A Delsarte–Yudin test of the shortest vectors of the Leech lattice as a ground state of 1/r² on S²³

N = 196560 classical particles lie on the unit sphere in ℝ²⁴, and r is the chord between two. The energy E sums 1/r² over all 19317818520 pairs, and E₀ is its minimum. The candidate is the 196560 shortest vectors of the Leech lattice, normalized, which are known to form a spherical 5-design.

The bounds from lower degrees are rounded down.

The lattice is integral with minimal norm 4, so the inner products are ±1, ±1/2 (a each), ±1/4 (b each) and 0. The design property gives 2 + a/2 + b/8 = 8190 and 2 + a/8 + b/128 = 945, so a = 4600 and b = 47104.

With t = x·y = 1 − r²/2, a pair has f(t) = 1/(2 − 2t). The zonal polynomials of S²³ are P₁ = t, P₂ = (24t² − 1)/23, P₃ = (26t³ − 3t)/23, P₄ = (728t⁴ − 156t² + 3)/575, P₅ = (168t⁵ − 56t³ + 3t)/115, P₆ = (1792t⁶ − 840t⁴ + 84t² − 1)/1035, P₇ = (2176t⁷ − 1344t⁵ + 210t³ − 7t)/1035, … Decimals are calculated from unrounded values, and then rounded.
t | partners n | f | P₂ | P₃ | P₄ | P₅
−1 | 1 | 1/4 | 1 | −1 | 1 | −1
−1/2 | 4600 | 1/3 | 5/23 | −7/92 | 19/1150 | 1/460
−1/4 | 47104 | 2/5 | 1/46 | 11/736 | −5/736 | −1/2944
0 | 93150 | 1/2 | −1/23 | 0 | 3/575 | 0
1/4 | 47104 | 2/3 | 1/46 | −11/736 | −5/736 | 1/2944
1/2 | 4600 | 1 | 5/23 | 7/92 | 19/1150 | −1/460
So E/N = ½ Σ n f = 2059057/40. The candidate's structure factors S_k = 1 + Σ n P_k are S₁ = 0, S₂ = 0, S₃ = 0, S₄ = 0, S₅ = 0, S₆ = 0, S₇ = 0, S₈ = 0, S₉ = 0, S₁₀ = 0, S₁₁ = 0, S₁₂ = 17955/3596, so it's an 11-design. Any configuration's S_k are sums of squares, and for h = Σ c_k P_k,
2E/N = 196560c₀ − h(1) + Σ n (f − h) + Σ_(k≥1) c_k S_k.
A bound needs h ≤ f and c₁, c₂, … ≥ 0.

Equality needs h to touch f at each of the candidate's values of t, tangentially except at −1. That takes degree 10, which the design's strength covers. The divided differences of f at −1, −1/2, −1/2, −1/4, −1/4, 0, 0, 1/4, 1/4, 1/2, 1/2 start, order by order, with 1/4, 1/6, 1/9, 4/45, 16/225, 16/225, 16/225, 64/675, 256/2025, 512/2025, 1024/2025.
Newton's products expand as
t + 1 = 1 + P₁
(t + 1)(t + 1/2) = 13/24 + (3/2) P₁ + (23/24) P₂
(t + 1)(t + 1/2)² = 1/3 + (71/52) P₁ + (23/12) P₂ + (23/26) P₃
(t + 1)(t + 1/2)²(t + 1/4) = 175/1248 + (171/208) P₁ + (1265/672) P₂ + (207/104) P₃ + (575/728) P₄
(t + 1)(t + 1/2)²(t + 1/4)² = 173/2496 + (2857/5824) P₁ + (989/672) P₂ + (2921/1248) P₃ + (2875/1456) P₄ + (115/168) P₅
(t + 1)(t + 1/2)²(t + 1/4)²t = 2857/139776 + (1063/5824) P₁ + (7751/10752) P₂ + (253/156) P₃ + (51175/23296) P₄ + (575/336) P₅ + (1035/1792) P₆
(t + 1)(t + 1/2)²(t + 1/4)²t² = 1063/139776 + (17/224) P₁ + (3749/10752) P₂ + (23/24) P₃ + (79925/46592) P₄ + (91655/45696) P₅ + (5175/3584) P₆ + (1035/2176) P₇
(t + 1)(t + 1/2)²(t + 1/4)²t²(t − 1/4) = 235/186368 + (45/2912) P₁ + (1265/14336) P₂ + (1035/3328) P₃ + (4690275/6336512) P₄ + (75555/60928) P₅ + (40825/28672) P₆ + (9315/8704) P₇ + (3335/8704) P₈
(t + 1)(t + 1/2)²(t + 1/4)²t²(t − 1/4)² = 35/106496 + (15/3584) P₁ + (1495/57344) P₂ + (3565/34816) P₃ + (453675/1584128) P₄ + (142025/243712) P₅ + (115/128) P₆ + (326025/330752) P₇ + (3335/4352) P₈ + (50025/165376) P₉
(t + 1)(t + 1/2)²(t + 1/4)²t²(t − 1/4)²(t − 1/2) = 15/1490944 + (45/186368) P₁ + (3795/1949696) P₂ + (10005/905216) P₃ + 0.0392864501006 P₄ + (56235/487424) P₅ + (2040905/8716288) P₆ + (270135/661504) P₇ + (16675/34816) P₈ + (150075/330752) P₉ + (310155/1323008) P₁₀
So h = 0.523803927554 + (7799/13650) P₁ + 0.618424758792 P₂ + (98992/149175) P₃ + 0.701292750006 P₄ + (2323/3213) P₅ + 0.70354503156 P₆ + (3082/4845) P₇ + (667/1377) P₈ + (2668/8721) P₉ + (20677/174420) P₁₀. The slack f − h = (1024/2025)(t + 1)(t + 1/2)²(t + 1/4)²t²(t − 1/4)²(t − 1/2)²/(1 − t) is nonnegative on [−1, 1).

Hence E₀/N ≥ (196560c₀ − h(1))/2 ≈ (196560 × 0.523803927554 − 121/20)/2. Both slack sums vanish exactly on the candidate, so it is a ground state, and E₀/N = 51476.42500 exactly. Newton's products have no negative coefficient on P₁, P₂, …, so the proof works for every f with nonnegative derivatives: the candidate is universally optimal in Cohn and Kumar's sense.

Lower degrees give 49139 (degree 1, contacts at −5×10⁻⁶), 50207 (degree 2, contacts at −1, 0.042), 51275 (degree 3, contacts at −0.204, 0.204), 51364 (degree 4, contacts at −1, −0.161, 0.238), 51452 (degree 5, contacts at −0.34, −0.0005, 0.339), 51463 (degree 6), 51473.6 (degree 7), 51475.1 (degree 8) and 51476.32 (degree 9).